Sums of squares for the gap of a qubit chain with a matrix-product ground state

On an infinite chain with the states |0⟩, |1⟩, Ω has amplitudes ⋯A(s₁)A(s₂)⋯, where
A(0) = [[2,−1], [1,−1]]
A(1) = [[1,0], [1,1]]
In H = Σhᵢ, each h projects 3 adjacent sites on the kernel of their density matrix in Ω. Bound the bulk gap Δ.

All bounds are rounded outwards (lower ones down, upper ones up). The percentage width comes from the printed bounds, as does the percentage after “at least”, which is rounded down.

The entries of A(s₁)A(s₂)A(s₃) give the 3-site states that occur in Ω:
(1,1): 5|000⟩ + 2|001⟩ + |010⟩ + 3|100⟩ + |101⟩ + 2|110⟩ + |111⟩
(1,2): −2|000⟩ − |001⟩ − |011⟩ − |100⟩ − |101⟩ − |110⟩
(2,1): 2|000⟩ + |001⟩ − |010⟩ − |011⟩ + 4|100⟩ + |101⟩ + 5|110⟩ + 3|111⟩
(2,2): −|000⟩ + |010⟩ − |011⟩ − |100⟩ − 2|101⟩ − 3|110⟩ + |111⟩
They span 4 of 8 dimensions. Products of length 2 span all 2×2 matrices and 3 sites have exactly 4 zero-energy states. So on any longer stretch those differ only by their end indices, and Ω is the infinite chain's only one. The range of h is the orthogonal complement, spanned by these vectors:
|000⟩ − 2|001⟩ − |010⟩ + |101⟩ − |110⟩ + |111⟩
|000⟩ − |010⟩ − |011⟩ − 2|100⟩ + |101⟩ + |111⟩
|001⟩ − 2|010⟩ − |011⟩ + |100⟩ − |110⟩ − |111⟩
|000⟩ − |001⟩ − 2|010⟩ + |011⟩ + |100⟩ − 3|101⟩ − |111⟩

The transfer map E(X) = ΣA(s)XA(s)ᵀ is [[5,−2,−2,1], [3,−1,−1,1], [3,−1,−1,1], [2,0,0,2]] on X₁₁,X₁₂,X₂₁,X₂₂. From x²(x − 2)(x − 3) = 0 its top eigenvalue is λ = 3, with left eigenvector L = [[5,−2], [−2,1]] and right R = [[1,1], [1,2]]. The next in modulus is 2, so the correlation length is 2.47.

One site has density matrix [[7,2], [2,2]]/9. A single mode Σₓe^(ikx)(Oₓ − ⟨O⟩)Ω is orthogonal to Ω, so Δ is at most its energy f/S, where f and S are the Fourier sums over all x of ⟨O₀†HOₓ⟩ and of the connected Cₓ = ⟨O₀†Oₓ⟩. Leaving out each O that repeats a bound:
O | ⟨O⟩ | C₀, C₁, C₂ | f | k | S | Δ ≤
|0⟩⟨0| | 7/9 | 14/81, 5/81, 4/81 | 3292/14085 + (172/4695) cos k + (1408/126765) cos 2k | 0 | 16/27 | 446/939
|0⟩⟨1| | 2/9 | 14/81, 2/81, 1/81 | 0.291 − 0.0244 cos k − 0.00219 cos 2k | 0 | 8/27 | 0.893
|1⟩⟨0| | 2/9 | 59/81, 2/81, 1/81 | 1.397 + (412/8451) cos k − 0.0002998 cos 2k | 0 | 23/27 | 1.70
Optimizing a plane wave of one tensor B that replaces the A's on 1, 2, 3, 4, 5, 6 sites (4, 8, 16, 32, 64, 128 parameters, 0.07 s) gives Δ ≤ 0.0733, 0.0722, 0.0715, 0.0711, 0.0708, 0.0706 at k = 0.

Lower bounds. Let εₘ be the least nonzero level of m consecutive terms with open ends. Terms more than 2 apart commute, so their products are ≥ 0, and ‖h‖ ≤ 1. Squaring the block and adding its translates, as Knabe did, then gives Δ ≥ (mεₘ − 2²)/(m − 2), which no length below makes positive. More flexibly, a semidefinite program makes Σᵢⱼhᵢhⱼ/(m − |i − j|) − γΣhᵢ/m + Y⊗1 − 1⊗Y ≥ 0 on the block, where Y acts on the excited states of m − 1 terms, within each class of strings that they connect. Over all translates Y cancels and only distant products are missing, so H² ≥ γH and Δ ≥ γ.
m | largest matrix | εₘ ≥ | unknowns in Y | γ | seconds
3 | 32 | 0.2585 | 78 | 0.0268 | 0.02
4 | 64 | 0.1706 | 406 | 0.0375 | 0.07
5 | 128 | 0.1258 | 1830 | 0.0454 | 2
6 | 256 | 0.1008 | 7750 | 0.0517 | 62
7 | 512 | 0.0861 | – | not run | 0.2

What mattered at m = 5. Each version of that inequality is limited by a worst block state (uncertified), whose products at distance 0, 1, … add up to about the best γ, in units of its energy. With Y = 0 it has 8, 25, 34, 25, 8% of its energy on successive terms, whereas Y forces equal shares.
version | products by distance | γ
Y = 0 | 1.000, −1.096, 0.004, 0.001, 0.0001 | none
no products beyond distance 2 | 1.0000, −0.9790, 0.0072 | 0.0281
full | 1.0000, −0.9684, 0.0061, 0.0047, 0.0030 | 0.0454

So 0.0517 ≤ Δ ≤ 0.0706, a width of 27% of the upper bound. The level ε₇ exceeds Δ by at least 21%. A ring of 14 sites has gap 0.0639 (uncertified).